Two-dimensional Be²⁺ with a screening length of 2: a lower bound from the local energy, built term by term

Electrons 1 and 2 move in the xy plane around a fixed nucleus of charge 4. Their distances from it are a and b, and from each other u, and ∇ acts on the coordinates of both. A plasma screens each interaction over a length of 2. E is the ground-state energy. In atomic units
  H = −∇²/2 + V, with V = −4 exp(−0.5a)/a − 4 exp(−0.5b)/b + exp(−0.5u)/u.
A large variational calculation gives E ≈ −51.8062 (computed). The task is to prove a lower bound without a basis set.

For x ≥ 0, 1 − 2x/(2 + x) ≤ exp(−x) ≤ 1 − 12x/(12 + 6x + x²). So for lower bounds V may be replaced by the smaller, rational
  V = −4/a − 4/b + 1/u − 2/(4 + u) + 96/(48 + 12a + a²) + 96/(48 + 12b + b²).
The configurations are |a − b| ≤ u ≤ a + b. The cosines of the triangle's angles at 1, 2 and the nucleus are c₁ = (a² + u² − b²)/(2au), c₂ = (b² + u² − a²)/(2bu) and c = (a² + b² − u²)/(2ab). The lowest state is unique and has no nodes, so it is a function of a, b and u that is symmetric in a and b. With Δ = ∇²,
  |∇a|² = 1, |∇b|² = 1, |∇u|² = 2, ∇a·∇b = 0, ∇a·∇u = c₁, ∇b·∇u = c₂, Δa = 1/a, Δb = 1/b, Δu = 2/u.

The local energy of φ = exp(−S) is
  W = Hφ/φ = V + ΔS/2 − |∇S|²/2.
For any state ψ of this form, integration by parts gives ⟨ψ|H − W|ψ⟩ = ∫|∇ψ − ψ∇φ/φ|²/2 ≥ 0, so E ≥ inf W (Barta's inequality). Here S must be finite inside the region. It may have cusps, but no kink across a surface, which would add a delta function to W. W is concave in the coefficients of S, so optimizing them is a convex problem with one constraint for each configuration, and only a few constraints are active. Adding a multiple of f to S changes W at the rate Δf/2 − ∇S·∇f. It can raise the best bound by at most its coefficient times the sum of these rates, weighted by the active constraints' Lagrange multipliers. Limits are for ε → 0⁺. Where W diverges, the constraint is that its leading coefficient is not negative, and the rates are those of that coefficient. The rates use the printed coefficients. Multipliers and optimized values are only computed. The multipliers add up to 1, apart from those where W diverges, and negligible ones are left out. “Proved” means that W ≥ the bound, with its denominators cleared, was verified rigorously for all configurations by Bernstein subdivision. Proved bounds are rounded down, and the gaps and their percentages come from the bounds and E as printed.

Start with S = α(a + b) + βu, for which
  W = (α − 8)/(2a) + (α − 8)/(2b) + (β + 1)/u − α² − β² − αβc₁ − αβc₂ − 2/(4 + u) + 96/(48 + 12a + a²) + 96/(48 + 12b + b²).
With β = 0 and α = 8, E ≥ −64.1 is proved, which leaves a gap of 12 to the computed E.
At the optimum, the active constraints are:
  (1) a = 2/ε, b = 1/ε, u = 1/ε (both far away, in line on the same side of the nucleus): W → −α² − β², multiplier 0.997
  (2) a = 0.5/ε, b = 0.5/ε, u = 1/ε (both far away, in line on opposite sides of the nucleus): W → −α² − 2αβ − β², multiplier 0.003
  (3) a = 1/ε + ε, b = ε, u = 1/ε (electron 2 at the nucleus, electron 1 far away, in line on the same side of the nucleus): εW → α/2 − 4, multiplier 32

Each new term comes from a scan of simple ones, with constants sized from the variational wave function. Every candidate in turn is added, with all the coefficients roughly optimized, and one is picked by how much of the gap it closes, with a penalty for a long Δf. The other candidates shown are sampled afterwards, favouring those that gain, but leaving out any that beat it or nearly tie. Pairs of the candidates shown are tried too, though some may be skipped. A pair is kept only if it looks clearly better than those tried that include the term picked and have no tiny coefficient. The search also tries dropping a term that it added earlier, or changing any constant in it. These tries are reported only when they are adopted.

Round 1. About 110 candidates are tried for a term γf, including these:
  f = (b − u)²/(0.05 + a) + (a − u)²/(0.05 + b).
  f = au/(0.1 + a + u) + bu/(0.1 + b + u).
  f = ln(0.5 + a) + ln(0.5 + b), Δf = 1/(a(0.5 + a)) − 1/(0.5 + a)² + 1/(b(0.5 + b)) − 1/(0.5 + b)².
  f = b²/(1 + a + u) + a²/(1 + b + u).
With all the coefficients optimized again:
  f | rates at (1), (2), (3) | weighted sum | best γ | bound
  (b − u)²/(0.05 + a) + (a − u)²/(0.05 + b) | −8, −16, −1 | −40 | no gain (meaning under about 1% of what is left to gain)
  au/(0.1 + a + u) + bu/(0.1 + b + u) | −2.9, −11, 0.5 | 13 | no gain
  ln(0.5 + a) + ln(0.5 + b) | 0, 0, 1 | 32 | 1.0 | −56.1
  b²/(1 + a + u) + a²/(1 + b + u) | −12, −5.3, −0.5 | −28 | −0.73 | −59.5
Keep ln(0.5 + a) + ln(0.5 + b), so that S = α(a + b) + βu + γ(ln(0.5 + a) + ln(0.5 + b)).
With γ = 1, β = −0.09 and α = 6.1, E ≥ −56.2 is proved, which leaves a gap of 4.4.
At the optimum, the active constraints are:
  (1) a = 0.28, b = 0.031, u = 0.249 (in line on the same side of the nucleus): multiplier 0.69
  (2) a = 0.13, b = 0.08, u = 0.21 (in line on opposite sides of the nucleus): multiplier 0.24
  (3) a = 0.1, b = 0.1, u = 0.2 (in line on opposite sides of the nucleus): multiplier 0.07
Constraint (1) lies on a = b + ℓ, u = ℓ for some ℓ, where
  W = (α − 8)/(2b) + (β + 1)/ℓ + γ/(2b(0.5 + b)) − γ/(2(0.5 + b)²) + γ/(2(0.5 + b + ℓ)(b + ℓ)) − γ/(2(0.5 + b + ℓ)²) − 2/(4 + ℓ) + 96/(48 + 12b + 12ℓ + b² + 2bℓ + ℓ²) + 96/(48 + 12b + b²) + (α − 8)/(2(b + ℓ)) − (α + β + γ/(0.5 + b + ℓ))²/2 − (α − β + γ/(0.5 + b))²/2.

Round 2. About 110 candidates are tried for a term δf, including these:
  f = (b − u)/(0.1 + a) + (a − u)/(0.1 + b), Δf = 1/(b(0.1 + a)) − 2/(u(0.1 + a)) − (b − u)/(a(0.1 + a)²) + 2c₁/(0.1 + a)² + 2(b − u)/(0.1 + a)³ + 1/(a(0.1 + b)) − 2/(u(0.1 + b)) − (a − u)/(b(0.1 + b)²) + 2c₂/(0.1 + b)² + 2(a − u)/(0.1 + b)³.
  f = b²/(a + u) + a²/(b + u), Δf = 4/(a + u) − b²/(a(a + u)²) − 2b²/(u(a + u)²) − 4bc₂/(a + u)² + 2b²(3 + 2c₁)/(a + u)³ + 4/(b + u) − a²/(b(b + u)²) − 2a²/(u(b + u)²) − 4ac₁/(b + u)² + 2a²(3 + 2c₂)/(b + u)³.
  f = b²/(0.1 + a + u) + a²/(0.1 + b + u).
  f = abu/(0.5 + a + b + u)².
With all the coefficients optimized again:
  f | rates at (1), (2), (3) | weighted sum | best δ | bound
  (b − u)/(0.1 + a) + (a − u)/(0.1 + b) | −130, 90, 88 | −62 | −0.016 | −55.5
  b²/(a + u) + a²/(b + u) | −21, 5.3, 5.3 | −13 | −0.21 | −54.7
  b²/(0.1 + a + u) + a²/(0.1 + b + u) | −12, 2.9, 3.0 | −7.4 | −0.45 | −54.4
  abu/(0.5 + a + b + u)² | 0.22, −0.18, −0.18 | 0.096 | 2.1 | −56.0
Keep b²/(0.1 + a + u) + a²/(0.1 + b + u), so that S = α(a + b) + βu + γ(ln(0.5 + a) + ln(0.5 + b)) + δ(b²/(0.1 + a + u) + a²/(0.1 + b + u)).
With δ = −0.44, γ = 0.3, β = −0.4 and α = 7.4, E ≥ −54.5 is proved, which leaves a gap of 2.7.
At the optimum, the active constraints are:
  (1) a = 0.183, b = 0.055, u = 0.167 (65° apart as seen from the nucleus): multiplier 0.97
  (2) a = 1/ε + 0.2, b = 0.2, u = 1/ε + 0.4 (electron 1 far away, in line on opposite sides of the nucleus): multiplier 0.03
  (3) a = ε + ε², b = ε², u = ε (both at the nucleus, in line on the same side of the nucleus): ε²W → α/2 + γ − 4, multiplier 7.3
Constraint (2) lies on a = 1/ε + 0.5ℓ, b = 0.5ℓ, u = 1/ε + ℓ for some ℓ, where
  W → (α − δ − 8)/ℓ − (α + β + δ)²/2 + γ/(ℓ(0.5 + 0.5ℓ)) − γ/(2(0.5 + 0.5ℓ)²) + 96/(48 + 6ℓ + 0.25ℓ²) − (α + β − 2δ + γ/(0.5 + 0.5ℓ))²/2.

Round 3. About 110 candidates are tried for a term ηf, including these:
  f = ln(0.1 + a + b), Δf = 1/(a(0.1 + a + b)) + 1/(b(0.1 + a + b)) − 2/(0.1 + a + b)².
  f = ln(0.1 + a²) + ln(0.1 + b²), Δf = 4/(0.1 + a²) − 4a²/(0.1 + a²)² + 4/(0.1 + b²) − 4b²/(0.1 + b²)².
  f = (a − u)²/(0.3 + a + u)² + (b − u)²/(0.3 + b + u)².
  f = 1/(0.1 + a + b), Δf = −1/(a(0.1 + a + b)²) − 1/(b(0.1 + a + b)²) + 4/(0.1 + a + b)³.
  f = au/(0.3 + a + u)² + bu/(0.3 + b + u)².
  f = ln(0.05 + (a − u)²) + ln(0.05 + (b − u)²).
With all the coefficients optimized again:
  f | rates at (1), (2), (3) | weighted sum | best η | bound
  ln(0.1 + a + b) | −18, 0, 5 | 19 | 0.0086 | −54.36
  ln(0.1 + a²) + ln(0.1 + b²) | 2.0, −14, 0 | 1.5 | no gain
  (a − u)²/(0.3 + a + u)² + (b − u)²/(0.3 + b + u)² | 12, 0, 0 | 12 | 0.18 | −53.18
  1/(0.1 + a + b) | 81, 0, −50 | −290 | −0.00074 | −54.34
  au/(0.3 + a + u)² + bu/(0.3 + b + u)² | −4.6, 0, 0 | −4.5 | −0.65 | −53.00
  ln(0.05 + (a − u)²) + ln(0.05 + (b − u)²) | 48, −36, 0 | 45 | 0.033 | −53.54
Keep au/(0.3 + a + u)² + bu/(0.3 + b + u)², so that S = α(a + b) + βu + γ(ln(0.5 + a) + ln(0.5 + b)) + δ(b²/(0.1 + a + u) + a²/(0.1 + b + u)) + η(au/(0.3 + a + u)² + bu/(0.3 + b + u)²).
With η = −0.65, δ = −0.43, γ = 0.7, β = −0.339 and α = 6.95, E ≥ −53.03 is proved, which leaves a gap of 1.2.
At the optimum, the active constraints are:
  (1) a = 0.231, b = 0.039, u = 0.223 (73° apart as seen from the nucleus): multiplier 0.71
  (2) a = 0.052, b = 0.051, u = 0.07 (86° apart as seen from the nucleus): multiplier 0.21
  (3) a = 1/ε + 0.15, b = 0.15, u = 1/ε + 0.3 (electron 1 far away, in line on opposite sides of the nucleus): multiplier 0.08
  (4) a = 0.18 + ε, b = 0.18, u = ε (electrons 1 and 2 together): εW → β − 81δ/98 + 25η/16 + 1, multiplier 0.84

Round 4. About 80 candidates are tried for a term ζf, including these:
  f = (a − b)²/(0.5 + u)², Δf = 2(a − b)/(a(0.5 + u)²) − 2(a − b)/(b(0.5 + u)²) + 4/(0.5 + u)² − 4(a − b)²/(u(0.5 + u)³) + 8(a − b)(c₂ − c₁)/(0.5 + u)³ + 12(a − b)²/(0.5 + u)⁴.
  f = u², Δf = 8. It makes ε²W → −4ζ² at a = 1/ε + 0.2, b = 0.2, u = 1/ε, so ζ = 0.
  f = (a − b)²/(1 + a + b), Δf = 2(a − b)/(a(1 + a + b)) − 2(a − b)/(b(1 + a + b)) + 4/(1 + a + b) − (a − b)²/(a(1 + a + b)²) − (a − b)²/(b(1 + a + b)²) + 4(a − b)²/(1 + a + b)³.
  f = 1/(0.1 + a + u) + 1/(0.1 + b + u), Δf = −1/(a(0.1 + a + u)²) − 2/(u(0.1 + a + u)²) + 2(3 + 2c₁)/(0.1 + a + u)³ − 1/(b(0.1 + b + u)²) − 2/(u(0.1 + b + u)²) + 2(3 + 2c₂)/(0.1 + b + u)³.
  f = ab/(0.5 + a + b + u), Δf = a/(b(0.5 + a + b + u)) + b/(a(0.5 + a + b + u)) − a(3 + 2c₂)/(0.5 + a + b + u)² − 2ab/(u(0.5 + a + b + u)²) − b(3 + 2c₁)/(0.5 + a + b + u)² + 4ab(2 + c₁ + c₂)/(0.5 + a + b + u)³.
  f = au/(a + b + u) + bu/(a + b + u), Δf = (2a³b − 2a³u + 4a²b² − 2a²bu + 2a²u² + 2ab³ − 2ab²u + au³ − 2b³u + 2b²u² + bu³)/(abu(a + b + u)²).
  f = (a − u)/(0.3 + a + u) + (b − u)/(0.3 + b + u).
With all the coefficients optimized again:
  f | rates at (1), (2), (3), (4) | weighted sum | best ζ | bound
  (a − b)²/(0.5 + u)² | −4.5, 6.2, 0, 0 | −1.9 | −0.17 | −52.92
  (a − b)²/(1 + a + b) | −1.3, 1.8, 9.5, 0 | 0.22 | no gain
  1/(0.1 + a + u) + 1/(0.1 + b + u) | 79, 520, 0, −26 | 140 | 0.0029 | −52.80
  ab/(0.5 + a + b + u) | 0.71, −0.036, −2.6, −0.044 | 0.25 | 0.11 | −52.99
  au/(a + b + u) + bu/(a + b + u) | −1.5, 0.19, −6.5, 1 | −0.71 | −0.19 | −52.97
  (a − u)/(0.3 + a + u) + (b − u)/(0.3 + b + u) | 10, −1.2, 0, −5.7 | 2.1 | 0.020 | −52.99
Keep 1/(0.1 + a + u) + 1/(0.1 + b + u), so that S = α(a + b) + βu + γ(ln(0.5 + a) + ln(0.5 + b)) + δ(b²/(0.1 + a + u) + a²/(0.1 + b + u)) + η(au/(0.3 + a + u)² + bu/(0.3 + b + u)²) + ζ(1/(0.1 + a + u) + 1/(0.1 + b + u)).
With ζ = 0.003, η = −0.62, δ = −0.5, γ = 0.81, β = −0.3 and α = 6.74, E ≥ −52.83 is proved, which leaves a gap of 1.0.
At the optimum, the active constraints are:
  (1) a = 0.212, b = 0.038, u = 0.212 (85° apart as seen from the nucleus): multiplier 0.84
  (2) a = 0.071, b = 0.071, u = 0.026 (21° apart as seen from the nucleus): multiplier 0.07
  (3) a = 1/ε + 0.15, b = 0.15, u = 1/ε + 0.3 (electron 1 far away, in line on opposite sides of the nucleus): multiplier 0.07
  (4) a = 0.071, b = 0.023, u = 0.048 (in line on the same side of the nucleus): multiplier 0.02

Round 5. About 80 candidates are tried for a term κf, including these:
  f = ln(0.05 + (a − b)²), Δf = 2(a − b)/(a(0.05 + (a − b)²)) − 2(a − b)/(b(0.05 + (a − b)²)) + 4/(0.05 + (a − b)²) − 8(a − b)²/(0.05 + (a − b)²)².
  f = a²/(0.5 + a + b + u) + b²/(0.5 + a + b + u).
  f = ab/(0.3 + a + b), Δf = a/(b(0.3 + a + b)) + b/(a(0.3 + a + b)) − 3a/(0.3 + a + b)² − 3b/(0.3 + a + b)² + 4ab/(0.3 + a + b)³.
  f = ln(0.3 + a² + b² + u²), Δf = 240(2 + 5a² + 5b²)/(3 + 10a² + 10b² + 10u²)².
  f = a²/(2 + a + b + u) + b²/(2 + a + b + u).
  f = ab/(a + b), Δf = a/(b(a + b)) + b/(a(a + b)) − 3a/(a + b)² − 3b/(a + b)² + 4ab/(a + b)³.
  f = ln(0.2 + u), Δf = 2/(u(0.2 + u)) − 2/(0.2 + u)².
With all the coefficients optimized again:
  f | rates at (1), (2), (3), (4) | weighted sum | best κ | bound
  ln(0.05 + (a − b)²) | −36, 40, 0, 11 | −27 | −0.021 | −52.39
  a²/(0.5 + a + b + u) + b²/(0.5 + a + b + u) | −0.094, 1.4, 0.54, 3.0 | 0.12 | no gain
  ab/(0.3 + a + b) | 0.95, −0.75, −5.4, 1.7 | 0.40 | 0.27 | −52.75
  ln(0.3 + a² + b² + u²) | 0.66, 18, 0, 22 | 2.3 | 0.0098 | −52.79
  a²/(2 + a + b + u) + b²/(2 + a + b + u) | 0.073, 0.71, 0.54, 1.1 | 0.17 | 0.21 | −52.78
  ab/(a + b) | 0.683, −3.79, −5.35, 0.784 | −0.050 | no gain
  ln(0.2 + u) | −12.0, 145, 0, 74.6 | 1.6 | 0.066 | −52.72
Keep ln(0.05 + (a − b)²), so that S = α(a + b) + βu + γ(ln(0.5 + a) + ln(0.5 + b)) + δ(b²/(0.1 + a + u) + a²/(0.1 + b + u)) + η(au/(0.3 + a + u)² + bu/(0.3 + b + u)²) + ζ(1/(0.1 + a + u) + 1/(0.1 + b + u)) + κ ln(0.05 + (a − b)²).
With κ = −0.02, ζ = 0.003, η = −0.62, δ = −0.38, γ = 0.78, β = −0.257 and α = 6.75, E ≥ −52.42 is proved, which leaves a gap of 0.61.
At the optimum, the active constraints are:
  (1) a = 0.14, b = 0.035, u = 0.127 (61° apart as seen from the nucleus): multiplier 0.62
  (2) a = 0.153, b = 0.153, u = 0.3 (157° apart as seen from the nucleus): multiplier 0.25
  (3) a = 87.125, b = 0.125, u = 87.25 (in line on opposite sides of the nucleus): multiplier 0.1
  (4) a = 0.083, b = 0.01, u = 0.073 (in line on the same side of the nucleus): multiplier 0.03
  (5) a = 0.136 + ε, b = 0.136, u = ε (electrons 1 and 2 together): the coefficient of 1/ε in W, multiplier 1.5

Round 6. About 20 candidates are tried for a term νf, including these:
  f = ln(0.1 + a + b).
  f = b(a − u)/(0.3 + a + u) + a(b − u)/(0.3 + b + u).
  f = ln(0.2 + a + b − u), Δf = 1/(a(0.2 + a + b − u)) + 1/(b(0.2 + a + b − u)) − 2/(u(0.2 + a + b − u)) − 2(2 − c₁ − c₂)/(0.2 + a + b − u)².
  f = 1/(0.3 + a + u) + 1/(0.3 + b + u), Δf = −1/(a(0.3 + a + u)²) − 2/(u(0.3 + a + u)²) + 2(3 + 2c₁)/(0.3 + a + u)³ − 1/(b(0.3 + b + u)²) − 2/(u(0.3 + b + u)²) + 2(3 + 2c₂)/(0.3 + b + u)³.
  f = b²/(0.3 + a + u) + a²/(0.3 + b + u).
  f = (a − u)²/(0.3 + a + u)² + (b − u)²/(0.3 + b + u)².
With all the coefficients optimized again:
  f | rates at (1), (2), (3), (4), (5) | weighted sum | best ν | bound
  ln(0.1 + a + b) | −2.9, −26, −0.12, 180, 0 | −2.9 | no gain
  b(a − u)/(0.3 + a + u) + a(b − u)/(0.3 + b + u) | 1.0, 1.1, −2.8, 9.0, −0.82 | −0.35 | no gain
  ln(0.2 + a + b − u) | −24, 13, 20, 74, −2.1 | −11 | −0.019 | −52.28
  1/(0.3 + a + u) + 1/(0.3 + b + u) | 5.98, 75.9, 0.00317, −384, −10.5 | −4.6 | no gain
  b²/(0.3 + a + u) + a²/(0.3 + b + u) | 1.1, 0.12, 6.7, 2.6, −0.19 | 1.2 | 0.17 | −52.33
  (a − u)²/(0.3 + a + u)² + (b − u)²/(0.3 + b + u)² | 13, −1.2, 0.20, 3.2, −3.8 | 2.2 | 0.016 | −52.37
Keep ln(0.2 + a + b − u), so that S = α(a + b) + βu + γ(ln(0.5 + a) + ln(0.5 + b)) + δ(b²/(0.1 + a + u) + a²/(0.1 + b + u)) + η(au/(0.3 + a + u)² + bu/(0.3 + b + u)²) + ζ(1/(0.1 + a + u) + 1/(0.1 + b + u)) + κ ln(0.05 + (a − b)²) + ν ln(0.2 + a + b − u).
With ν = −0.02, κ = −0.017, ζ = 0.0028, η = −0.583, δ = −0.39, γ = 0.77, β = −0.366 and α = 6.85, E ≥ −52.31 is proved, which leaves a gap of 0.50.

In all, S = 6.85(a + b) − 0.366u + 0.77(ln(0.5 + a) + ln(0.5 + b)) − 0.39(b²/(0.1 + a + u) + a²/(0.1 + b + u)) − 0.583(au/(0.3 + a + u)² + bu/(0.3 + b + u)²) + 0.0028(1/(0.1 + a + u) + 1/(0.1 + b + u)) − 0.017 ln(0.05 + (a − b)²) − 0.02 ln(0.2 + a + b − u)
gives E ≥ −52.31. The gap is 4.1% of the first one. Optimized, all the terms give −52.28, and leaving out one that was added earlier would give:
  without ln(0.5 + a) + ln(0.5 + b): −55.7
  without b²/(0.1 + a + u) + a²/(0.1 + b + u): −53.9
  without au/(0.3 + a + u)² + bu/(0.3 + b + u)²: −54.0
  without 1/(0.1 + a + u) + 1/(0.1 + b + u): −52.87
  without ln(0.05 + (a − b)²): −52.57